Ising network of six spins with a uniform cavity mode

With Pauli matrices X, Y, Z, and no cut-off on the quanta, whose energy is the unit,
H = h + a†a + gV(a + a†), g = 0.3,
h = 0.25(X₁ + X₂ + X₃ + X₄ + X₅ + X₆) + 0.5(Z₁Z₂ + Z₂Z₃ + Z₂Z₅ + Z₃Z₄ + Z₃Z₅ + Z₃Z₆ + Z₄Z₅ + Z₄Z₆ + Z₅Z₆),
V = Z₁ + Z₂ + Z₃ + Z₄ + Z₅ + Z₆.
Enclose the lowest energy E.

Bounds are rounded outwards (lower ones down, upper ones up). Gaps come from the printed numbers.

h has the lowest level −2.786. With |A|² = A†A, dropping |a + gV|² leaves h − 0.09V² ≥ −2.890, where
V² = 6 + 2(Z₁Z₂ + Z₁Z₃ + Z₁Z₄ + Z₁Z₅ + Z₁Z₆ + Z₂Z₃ + Z₂Z₄ + Z₂Z₅ + Z₂Z₆ + Z₃Z₄ + Z₃Z₅ + Z₃Z₆ + Z₄Z₅ + Z₄Z₆ + Z₅Z₆).
The bound ignores the commutators
C = [h, V] = −0.5i(Y₁ + Y₂ + Y₃ + Y₄ + Y₅ + Y₆),
D = [V, C] = −X₁ − X₂ − X₃ − X₄ − X₅ − X₆,
C†C = 1.5 + 0.5(Y₁Y₂ + Y₁Y₃ + Y₁Y₄ + Y₁Y₅ + Y₁Y₆ + Y₂Y₃ + Y₂Y₄ + Y₂Y₅ + Y₂Y₆ + Y₃Y₄ + Y₃Y₅ + Y₃Y₆ + Y₄Y₅ + Y₄Y₆ + Y₅Y₆).

Eigenstates have ⟨[H, Va]⟩ = ⟨(C − V)a − gV²⟩ = 0. Adding cg times this and its adjoint turns the square into |a + g(1 − c)V − gcC|², and leaves h − g²[(1 + c²)V² − c(1 − c)D + c²C†C]. Its lowest level, a lower bound on E for any c, is at least −2.862 at c = 0.15, −2.858 at 0.2, −2.857 at 0.25, −2.859 at 0.3 and −2.872 at 0.4 (near the best of eleven values tried, 30 ms in all). For c = 0.25 the operator is
h − 0.095625V² + 0.016875D − 0.005625C†C = −0.5821875 + 0.233125(X₁ + X₂ + X₃ + X₄ + X₅ + X₆) − 0.0028125(Y₁Y₂ + Y₁Y₃ + Y₁Y₄ + Y₁Y₅ + Y₁Y₆ + Y₂Y₃ + Y₂Y₄ + Y₂Y₅ + Y₂Y₆ + Y₃Y₄ + Y₃Y₅ + Y₃Y₆ + Y₄Y₅ + Y₄Y₆ + Y₅Y₆) + 0.30875(Z₁Z₂ + Z₂Z₃ + Z₂Z₅ + Z₃Z₄ + Z₃Z₅ + Z₃Z₆ + Z₄Z₅ + Z₄Z₆ + Z₅Z₆) − 0.19125(Z₁Z₃ + Z₁Z₄ + Z₁Z₅ + Z₁Z₆ + Z₂Z₄ + Z₂Z₆).

The adiabatic bound works with the coordinate q = (a + a†)/2 instead. The zero-point energy of an oscillator of frequency κ gives a†a ≥ (1 − κ²)q² − (1 − κ)/2, and what is left can be minimized at each q. The lowest level of h + 0.6qV is concave in q, so it lies above its chords, and its slope is at most 3.6 in size. At q = 0, ±0.4, …, ±2.4 it is at least −2.786, −2.838, −3.018, −3.381, −3.961, −4.729, −5.614. With κ = 0.65 the worst piece is −2.786 − 0.13q + 0.5775q² − 0.175, at q ≈ 0.113, so E ≥ −2.969. A finer and wider grid gives −2.937 at κ = 0.7, and a coherent state at q = 0 gives E ≤ −2.785.

Ritz gives −2.8224 with 1 quantum, −2.82810 with 2 and −2.829050 with 4. From below, E ≥ x if every 64×64 pivot Fₙ = h + n − x − (n + 1)g²VFₙ₊₁⁻¹V is positive, where a completed square shows Fₙ ≥ n/2 for large n. With that and Ritz at 23 quanta, E is in [−2.8290703, −2.8290702] (70 ms). Relative to the shift from h's level (≈ 0.0431) the gaps are 141% (square), 65% (commutator) and 250% (adiabatic).

uncertified means | h | V² | D | C†C
lowest level at c = 0 | −2.75 | 1.57 | 3.17 | 1.85
at c = 0.25 | −2.76 | 1.46 | 3.01 | 1.83
Ritz state, with ⟨a†a⟩ ≈ 0.031 | −2.75 | 1.24 | 2.71 | 1.98

As g varies, with the lower bounds on the left:
g | square | commutator (c) | adiabatic (κ) | E | coherent state
0.075 | −2.791 | −2.790 (0.25) | −2.796 (0.98) | [−2.789, −2.788] | −2.785
0.15 | −2.807 | −2.800 (0.25) | −2.821 (0.93) | [−2.795, −2.794] | −2.785
0.225 | −2.837 | −2.821 (0.25) | −2.862 (0.85) | [−2.808, −2.807] | −2.785
0.3 | −2.890 | −2.857 (0.25) | −2.937 (0.7) | [−2.830, −2.829] | −2.785
0.45 | −3.438 | −3.406 (0.1) | −3.575 (0.05) | [−3.235, −3.234] | −3.089
0.6 | −8.554 | −8.553 (0.01) | −9.029 (0) | [−8.532, −8.531] | −8.521